Raising a lower bound with batches of operators: one Si–H σ bond and one Si–Si σ bond of disilane with its H3–Si1–Si2–H6 dihedral at 30°

Disilane (H₆Si₂, SMILES [SiH3][SiH3], with its heavy atoms numbered from the left), turned about its Si1–Si2 bond so that the dihedral H3–Si1–Si2–H6 is 30° (from 60°). Bond lengths in Å: Si1–Si2 2.31; Si1–H5 1.47. We keep 4 electrons in 4 atom-centred combinations of RHF/6-31G* orbitals, and freeze the other 30. They are 1 = sp(Si1→H5), 2 = s(H5), 3 = sp(Si1→Si2), 4 = sp(Si2→Si1).

Let a_p and b_p remove an up and a down electron from orbital p, and E_pq = a_p†a_q + b_p†b_q. Then H = Σ h_pq E_pq + ½ Σ (pq|rs) (E_pq E_rs − δ_qr E_ps) is defined by these rounded integrals, with h_pq = h_qp and (pq|rs) = (qp|rs) = (rs|pq). Any others are set to zero. That can drop small repulsion integrals, apart from their mean field, which we add to h. With that and the rounding, this H is only a model of the active space. Energies are in millihartree.
h11 = −1280, h22 = −1381, h33 = −1362, h44 = −1160, h12 = −323, h13 = −136, h14 = −16, h23 = −11, h24 = −10, h34 = −309
(11|11) = 468, (11|22) = 394, (11|33) = 379, (11|44) = 244, (22|22) = 792, (22|33) = 276, (22|44) = 191, (33|33) = 480, (33|44) = 333, (44|44) = 482
(12|12) = 15, (13|13) = 41, (14|14) = 4, (23|23) = 4, (34|34) = 19
(11|12) = 22, (11|13) = 26, (11|14) = 7, (11|23) = −2, (11|24) = −2, (11|34) = 8, (22|12) = 16, (22|13) = 23, (22|14) = 9, (22|23) = −17, (22|24) = −2, (33|12) = −6, (33|13) = 22, (33|14) = −4, (33|23) = 5, (33|24) = −3, (33|34) = 41, (44|12) = −5, (44|13) = 12, (44|14) = −14, (44|23) = 4, (44|24) = −4, (44|34) = 41
(12|13) = 7, (12|14) = 2, (12|23) = −2, (12|34) = −2, (13|14) = −2, (13|23) = −5, (13|34) = 4, (14|23) = −2, (14|34) = −3

E₀ is the lowest energy of this finite-basis H for N↑ = 2 up and N↓ = 2 down electrons. Write u_p = a_p†a_p and d_p = b_p†b_p for the occupations. ⟨H⟩ is linear in the moments, the expectation values of normal-ordered products, which make up the reduced density matrices (RDMs). As H is real, we can take the state to be real, so that a product and its adjoint have the same moment. We also average every state over exchanging up and down, so that ⟨d1⟩ = ⟨u1⟩ and so on. Minimizing ⟨H⟩ over all values of the moments that meet a chosen set of necessary conditions is a semidefinite program, and gives a lower bound (the variational 2-RDM method, or bootstrap).

The N-representability conditions that we impose are:
- Sum rules: ⟨(N↑ − 2)X⟩ = ⟨(N↓ − 2)X⟩ = 0, where X is 1, a_p†a_q or b_p†b_q.
- Box bounds: a product of occupations has a moment between 0 and 1, and any other moment is within ±0.5.
- ⟨A†A⟩ ≥ 0 for each single operator A that is a product of one or two creators or annihilators.
- The square O†O has ⟨O†O⟩ ≥ 0 for every real combination O of the operators in a chosen basis, so that their moment matrix ⟨A†B⟩ is positive semidefinite. It has a block for each way of changing N↑ and N↓, up to exchanging them: a†a (with b†b and 1), a†b, aa, ba, a†a†, a†b†, a and a†. Complete blocks give the P (pair), Q (hole pair) and G (particle–hole) conditions.

This H is small enough to diagonalize, so we do that first. To make a trial state, we take the main kets of the exact lowest state, and optimize and round their amplitudes. This trial state, which we don't normalize, gives an upper bound. In its kets, pq creates the singlet pair a_p†b_q† + a_q†b_p†, and pp creates a_p†b_p†.
ψ = 100|12 34⟩ + 94|22 34⟩ + 86|12 33⟩ + 86|12 44⟩ + 84|22 33⟩ + 80|22 44⟩ + 72|11 34⟩ + 64|11 44⟩ + 60|11 33⟩ − 8|24 33⟩ + 6|23 44⟩ − 5|11 24⟩ − 4|14 33⟩ − 3|11 22⟩ − 3|11 23⟩ + 3|13 44⟩ + 3|14 22⟩ + 2|13 24⟩ − 2|33 44⟩
Its energy is U ≈ −4337.587, and its correlation energy, counted from the determinant of its most occupied natural orbitals, is 16.7. The orbitals hold 0.89, 1.11, 1.00 and 1.00 electrons. By the gap we mean U minus the lower bound, and by a gain or loss a rise or fall of the lower bound. We also solve with complete blocks beforehand, and use that bound and E₀ to judge our progress and decide when to stop.

We start with these operators in the basis:
Complete blocks: a†a, aa, ba, a†a†
The bound is then −4339.275.

For a large molecule, one solve for each operator is too slow, so here we add batches of up to 4. A candidate is an operator or small group that would give its block a negative eigenvalue at the minimizer, and its square is that of the lowest eigenvector. In each round we shortlist up to 80 candidates, by cheap estimates that use ψ. Choices are made before rounding, and ties or very near ties are broken arbitrarily. Gains, losses and computed bounds follow from the rounded gaps, so a very small gain or loss shows as zero. Moments, matrix entries, weights and other diagnostics are each rounded from unrounded values, so they can disagree in the last digits, or show as zero when small. Numbers are computed in floating point unless they are called proved. Proved bounds are rounded outwards, and the windows between them come from the printed numbers, as do percentages. By the minimizer we mean the optimal moments, taken near their analytic centre if they aren't unique.

If a square averages to −v at the minimizer, forcing it up to zero should raise the bound by about kv²/2, where k is its stiffness. A new operator often gains more than that, since it allows other squares too. One extra solve gives the stiffness of every square: 1/k = gᵀ(∇²Φ)⁻¹g, where g is the gradient of that average with respect to the independent moments, and Φ = −μ Σ log det is the interior-point solver's barrier, summed over the blocks and scalar inequalities, at the central path's point with μ = gap/200.

Candidates can overlap, if they push the minimizer the same way. With C_ij = g_iᵀ(∇²Φ)⁻¹g_j, the overlap of two is C_ij/√(C_ii C_jj), and a batch's joint estimate is the maximum of w·v − wᵀCw/2 over weights w ≥ 0. We fill batches in several ways: by violation per operator, by estimate per operator, by whatever adds most to the joint estimate per operator, and by estimate within each of the two most promising blocks, if that gives a full batch that is new. We then solve again for each batch and keep the best. The gains of single candidates and pairs are shown only for comparison, and the pairs are mostly those with the lowest and highest overlaps.

The dual solution is a certificate: it writes ⟨H⟩ as the bound plus nonnegative terms, such as weighted squares. A term's slack is its value in ψ, so the slacks add up to the gap and show where the bound, or ψ, falls short. In a tight certificate, an operator's square can therefore have a large weight only if the operator nearly annihilates ψ. A certificate's split into squares isn't unique, so squares that we quote in different places can come from different splits.

Round 1. The gap is 1.688.
Slack in each block or other part of the certificate, leaving out any that rounds to zero: a†a 1.48, aa 0.02, ba 0.18, a†a† 0.01.
The candidates in any of the batches:
add | lowest eigenvector of the enlarged matrix | eigenvalue −v | eigenvector's square in ψ | k | kv²/2 | gain
a1†b1, a2†b1, a3†b3, a3†b4 | 0.6 a2†b1 − 0.6 a3†b4 + 0.4 a3†b3 + 0.4 a1†b1 | −0.0078 | 0.0020 | 20000 | 0.61 | 0.524
a1†b1†, a2†b1†, a3†b3†, a4†b3† | 0.6 a3†b3† + 0.5 a4†b3† + 0.5 a1†b1† + 0.4 a2†b1† | −0.0016 | 0.0010 | 36000 | 0.046 | 0.059
Some pairs of them:
one | other | overlap | gain from both
a1†b1, a2†b1, a3†b3, a3†b4 | a1†b1†, a2†b1†, a3†b3†, a4†b3† | −0.18 | 0.567
The batches:
filled by | candidates | sum of estimates | joint estimate | gain
most violated | a1†b1, a2†b1, a3†b3, a3†b4 | 0.61 | 0.61 | 0.524
highest estimates | a1†b1, a2†b1, a3†b3, a3†b4 | 0.61 | 0.61 | 0.524
best joint estimate | a1†b1, a2†b1, a3†b3, a3†b4 | 0.61 | 0.61 | 0.524
block a†b† only | a1†b1†, a2†b1†, a3†b3†, a4†b3† | 0.046 | 0.047 | 0.059
We keep a1†b1, a2†b1, a3†b3 and a3†b4. The operator a1†b1 + 1.1 a2†b1 puts an electron into the bonding combination of sp(Si1→H5) and s(H5), φ1 + 1.1φ2 (where φ_p is orbital p), which already holds 0.99 up electrons. So its square averages to only 0.013 in ψ, against 0.29 for a1†b1 alone. The new certificate has a1†b1 in the square of a3†b4 − 0.85 a3†b3 − 0.38 a2†b1 − 0.23 a1†b1, with weight 90.

Round 2. The gap is 1.164.
Slack by part: a†a 0.96, a†b 0.10, ba 0.10.
Terms with most slack, taking at most one from each block: the square of u4 − d4 − 0.99 a4†a1 + 0.99 b4†b1 + … with weight 8.6 has 0.25; the square of a3†b4 − 0.85 a3†b3 − 0.38 a2†b1 − 0.23 a1†b1 with weight 90 has 0.10.
The candidates in any of the batches:
add | eigenvector | −v | in ψ | k | kv²/2 | gain
a1†b2 | 0.5 a1†b1 − 0.5 a1†b2 − 0.5 a3†b4 + 0.4 a3†b3 + … | −0.0014 | 0.00068 | 52000 | 0.051 | 0.118
a2†b2 | 0.7 a2†b1 − 0.5 a3†b4 + 0.4 a3†b3 − 0.4 a2†b2 + … | −0.00029 | 0.00070 | 71000 | 0.003 | 0.006
a3†b1 | 0.7 a3†b4 − 0.6 a3†b3 + 0.3 a2†b1 + 0.05 a3†b1 + … | −0.00038 | 0.00034 | 570000 | 0.041 | 0.073
a4†b1 | 0.7 a3†b4 − 0.6 a3†b3 + 0.3 a2†b1 − 0.05 a4†b1 + … | −0.00037 | 0.00036 | 580000 | 0.040 | 0.074
a4†b3 | 0.6 a2†b1 + 0.5 a4†b3 + 0.5 a3†b3 + 0.4 a1†b1 + … | −0.0019 | 0.00064 | 34000 | 0.061 | 0.139
a4†b4 | 0.6 a2†b1 + 0.5 a1†b1 + 0.4 a4†b4 + 0.4 a3†b4 + … | −0.00043 | 0.00051 | 22000 | 0.002 | 0.003
a2†b1†, a2†b2†, a3†b3†, a4†b3† | 0.6 a2†b2† + 0.5 a3†b3† + 0.4 a4†b3† + 0.4 a2†b1† | −0.0033 | 0.00027 | 17000 | 0.093 | 0.071
Some pairs of them:
one | other | overlap | gain from both
a2†b2 | a2†b1†, a2†b2†, a3†b3†, a4†b3† | −0.27 | 0.089
a3†b1 | a4†b1 | 0.99 | 0.075
a4†b1 | a4†b4 | 0.20 | 0.077
a4†b3 | a4†b4 | 0.41 | 0.197
The batches:
filled by | candidates | sum of estimates | joint estimate | gain
most violated | a4†b3; a1†b2; a4†b4; a3†b1 | 0.155 | 0.13 | 0.236
highest estimates | a4†b3; a1†b2; a3†b1; a4†b1 | 0.193 | 0.13 | 0.209
best joint estimate | a4†b3; a4†b1; a1†b2; a2†b2 | 0.155 | 0.13 | 0.220
block a†b† only | a2†b1†, a2†b2†, a3†b3†, a4†b3† | 0.093 | 0.093 | 0.071
We keep a1†b2, a3†b1, a4†b3 and a4†b4. The operator a4†b4 + a3†b4 puts an electron into the bonding combination of sp(Si2→Si1) and sp(Si1→Si2), φ4 + φ3, which already holds 0.99 up electrons. So its square averages to only 0.0058 in ψ, against 0.29 for a4†b4 alone. The new certificate has a4†b4 in the square of a4†b3 + 0.84 a3†b3 − 0.63 a3†b4 − 0.56 a4†b4 + …, with weight 95, and its cross terms with a4†b4 supply 40 of the coefficient 164 of ⟨d4a3†a4⟩ in ⟨H⟩.

Round 3. The gap is 0.928.
The off-diagonal moments that lower the minimizer's energy most, relative to ψ, are ⟨a1†a3⟩ = 0.0248 (0.0235 in ψ; coefficient −544 in ⟨H⟩, counting every term with this moment), ⟨a1†b1†b3a3⟩ = −0.009 (−0.003 in ψ; coefficient 82 in ⟨H⟩), ⟨a1†b3†b1a3⟩ = −0.008 (−0.003 in ψ; coefficient 82 in ⟨H⟩) and ⟨a1†a4⟩ = −0.0043 (−0.0066 in ψ; coefficient −64 in ⟨H⟩).
The candidates in any of the batches:
add | eigenvector | −v | in ψ | k | kv²/2 | gain
a1†b3 | 0.5 a2†b1 + 0.5 a1†b2 + 0.4 a4†b4 + 0.05 a1†b3 + … | −0.00056 | 0.00012 | 58000 | 0.009 | 0.012
a1†b4 | 0.5 a2†b1 + 0.5 a1†b2 + 0.4 a3†b4 + 0.05 a1†b4 + … | −0.00055 | 0.00014 | 58000 | 0.009 | 0.011
a2†b2 | 0.6 a2†b2 + 0.5 a4†b4 − 0.4 a4†b3 + 0.3 a3†b4 + … | −0.0017 | 0.00009 | 30000 | 0.043 | 0.034
a2†b3 | 0.6 a2†b1 + 0.5 a1†b2 + 0.4 a3†b4 − 0.05 a2†b3 + … | −0.00055 | 0.00012 | 57000 | 0.009 | 0.010
a2†b1†, a2†b2†, a3†b3† | 0.8 a2†b2† + 0.6 a2†b1† + 0.04 a3†b3† | −0.00032 | 0.00054 | 360000 | 0.018 | 0.019
a2†b1†, a2†b2†, a3†b3†, a4†b3† | 0.6 a2†b2† + 0.5 a3†b3† + 0.4 a4†b3† + 0.4 a2†b1† | −0.0035 | 0.00030 | 19000 | 0.12 | 0.105
Some pairs of them:
one | other | overlap | gain from both
a1†b3 | a1†b4 | 1.00 | 0.012
a1†b4 | a2†b3 | 1.00 | 0.014
a2†b2 | a2†b1†, a2†b2†, a3†b3† | −0.20 | 0.057
a2†b2 | a2†b1†, a2†b2†, a3†b3†, a4†b3† | −0.29 | 0.205
The batches:
filled by | candidates | sum of estimates | joint estimate | gain
most violated | a2†b2; a1†b3; a1†b4; a2†b3 | 0.070 | 0.048 | 0.050
highest estimates | a2†b2; a1†b3; a1†b4; a2†b3 | 0.070 | 0.048 | 0.050
best joint estimate | a2†b2; a2†b1†, a2†b2†, a3†b3† | 0.061 | 0.074 | 0.057
block a†b† only | a2†b1†, a2†b2†, a3†b3†, a4†b3† | 0.12 | 0.12 | 0.105
We keep a2†b1†, a2†b2†, a3†b3† and a4†b3†. The operator a2†b1† + 1.1 a2†b2† puts an electron into the bonding combination of sp(Si1→H5) and s(H5), φ1 + 1.1φ2, which already holds 0.99 down electrons. So its square averages to only 0.013 in ψ, against 0.29 for a2†b1† alone. The new certificate has a2†b1† in the square of a2†b2† + 0.71 a2†b1† + 0.49 a3†b3† + 0.4 a4†b3†, with weight 41, and its cross terms with a2†b1† supply 58 of the coefficient 64 of ⟨d2a1†a2⟩ in ⟨H⟩.

Round 4. The gap is 0.823.
Slack by part: a†a 0.65, a†b 0.06, ba 0.09, a†b† 0.02.
The candidates in any of the batches:
add | eigenvector | −v | in ψ | k | kv²/2 | gain
a1†b3 | 0.5 a1†b2 + 0.5 a2†b1 + 0.4 a4†b4 + 0.05 a1†b3 + … | −0.00059 | 0.00012 | 84000 | 0.015 | 0.021
a1†b4 | 0.5 a1†b2 + 0.5 a2†b1 + 0.4 a3†b4 + 0.05 a1†b4 + … | −0.00058 | 0.00014 | 84000 | 0.014 | 0.020
a2†b2 | 0.6 a2†b2 + 0.5 a3†b4 + 0.4 a4†b4 + 0.3 a1†b2 + … | −0.0020 | 0.00006 | 38000 | 0.076 | 0.100
a2†b4 | 0.5 a2†b1 + 0.5 a1†b2 + 0.4 a3†b4 − 0.05 a2†b4 + … | −0.00057 | 0.00015 | 82000 | 0.013 | 0.017
a1†b1† | 0.6 a3†b3† + 0.5 a4†b3† + 0.5 a1†b1† + 0.4 a2†b1† + … | −0.0017 | 0.0011 | 52000 | 0.075 | 0.073
a1†b1†, a4†b4† | 0.6 a4†b3† + 0.5 a4†b4† + 0.5 a1†b1† + 0.5 a2†b1† + … | −0.0032 | 0.00060 | 38000 | 0.19 | 0.167
a1†b2† | 0.9 a2†b2† + 0.3 a2†b1† + 0.3 a1†b2† + 0.05 a3†b3† + … | −0.00015 | 0.00019 | 1300000 | 0.015 | 0.013
a2†b3† | 0.7 a2†b2† + 0.5 a2†b1† − 0.3 a3†b3† + 0.04 a2†b3† + … | −0.00022 | 0.00010 | 550000 | 0.013 | 0.016
a4†b4† | 0.6 a2†b2† + 0.5 a4†b4† + 0.4 a4†b3† + 0.4 a2†b1† + … | −0.0010 | 0.00020 | 26000 | 0.013 | 0.017
Some pairs of them:
one | other | overlap | gain from both
a1†b3 | a1†b4 | 1.00 | 0.021
a1†b3 | a2†b4 | 1.00 | 0.028
a1†b1† | a4†b4† | −0.35 | 0.167
The batches:
filled by | candidates | sum of estimates | joint estimate | gain
most violated | a2†b2; a1†b1†; a4†b4†; a1†b3 | 0.179 | 0.28 | 0.318
highest estimates | a1†b1†, a4†b4†; a2†b2; a1†b2† | 0.281 | 0.34 | 0.328
best joint estimate | a1†b1†, a4†b4†; a2†b2; a1†b3 | 0.281 | 0.34 | 0.318
block a†b† only | a1†b1†, a4†b4†; a1†b2†; a2†b3† | 0.218 | 0.20 | 0.189
block a†b only | a2†b2; a1†b3; a1†b4; a2†b4 | 0.118 | 0.082 | 0.108
We keep a2†b2, a1†b1†, a1†b2† and a4†b4†. The operator a2†b2 + 0.9 a1†b2 puts an electron into the bonding combination of s(H5) and sp(Si1→H5), φ2 + 0.9φ1, which already holds 0.99 up electrons. So its square averages to only 0.0078 in ψ, against 0.29 for a2†b2 alone. The new certificate has a2†b2 in the square of a2†b2 + 0.82 a4†b4 + 0.66 a3†b4 + 0.65 a1†b2 − 0.03 a3†b3 + …, with weight 38, and its cross terms with a2†b2 supply 2.3 of the coefficient 8 of ⟨a2†b3†b2a3⟩ in ⟨H⟩.

With 16 operators added, the bound is −4338.082 and the gap is 0.495. We stop here, because little is left to gain in this way.

To judge what completing one block would gain, we can add up kv²/2 over the negative eigenvectors that it would have at the last minimizer:
block | lowest eigenvalue | Σ kv²/2 | gain
a†b | −0.00035 | 0.021 | 0.046
a†b† | −0.00038 | 0.016 | 0.026
Completing every block, which gives all of P, Q and G, would leave a gap of 0.427. Adding the T1 and T2 conditions as well, ⟨O†O + OO†⟩ ≥ 0 for every cubic O, would leave 0.050.

The sum-of-squares certificate for the conditions that we chose, rounded to rational numbers and verified in exact arithmetic, proves E₀ ≥ −4338.083. These are some of its main squares:
weight | operator | slack
577 | d3 + 0.72 d4 + 0.32 d2 − 1.03 + … | 0.113
574 | u3 + 0.72 u4 + 0.32 u2 − 0.96 + … | 0.110
273 | d2 + 0.69 u2 − 0.54 b2†b1 − 1.02 + … | 0.023
272 | u4 + 0.49 a3†a4 − 0.46 a4†a3 − 0.87 + … | 0.029
188 | d4 + 0.54 b3†b4 − 0.49 b4†b3 − 0.45 u2 + … | 0.030
161 | b1a1 − 0.62 b2a1 − 0.62 b1a2 + 0.56 b2a2 + … | 0.023
The operator d2 − 1.1 b2†b1 takes an electron from the antibonding combination of s(H5) and sp(Si1→H5), φ2 − 1.1φ1, which holds only 0.009 down electrons. So its square averages to only 0.019 in ψ, against 0.56 for d2 alone.

With the trial state, we have proved −4338.083 ≤ E₀ ≤ −4337.587, a window of 0.496, or 3.0% of ψ's correlation energy. Our earlier diagonalization gave E₀ ≈ −4337.638, so the lower bound is off by 0.445 and the upper by 0.051.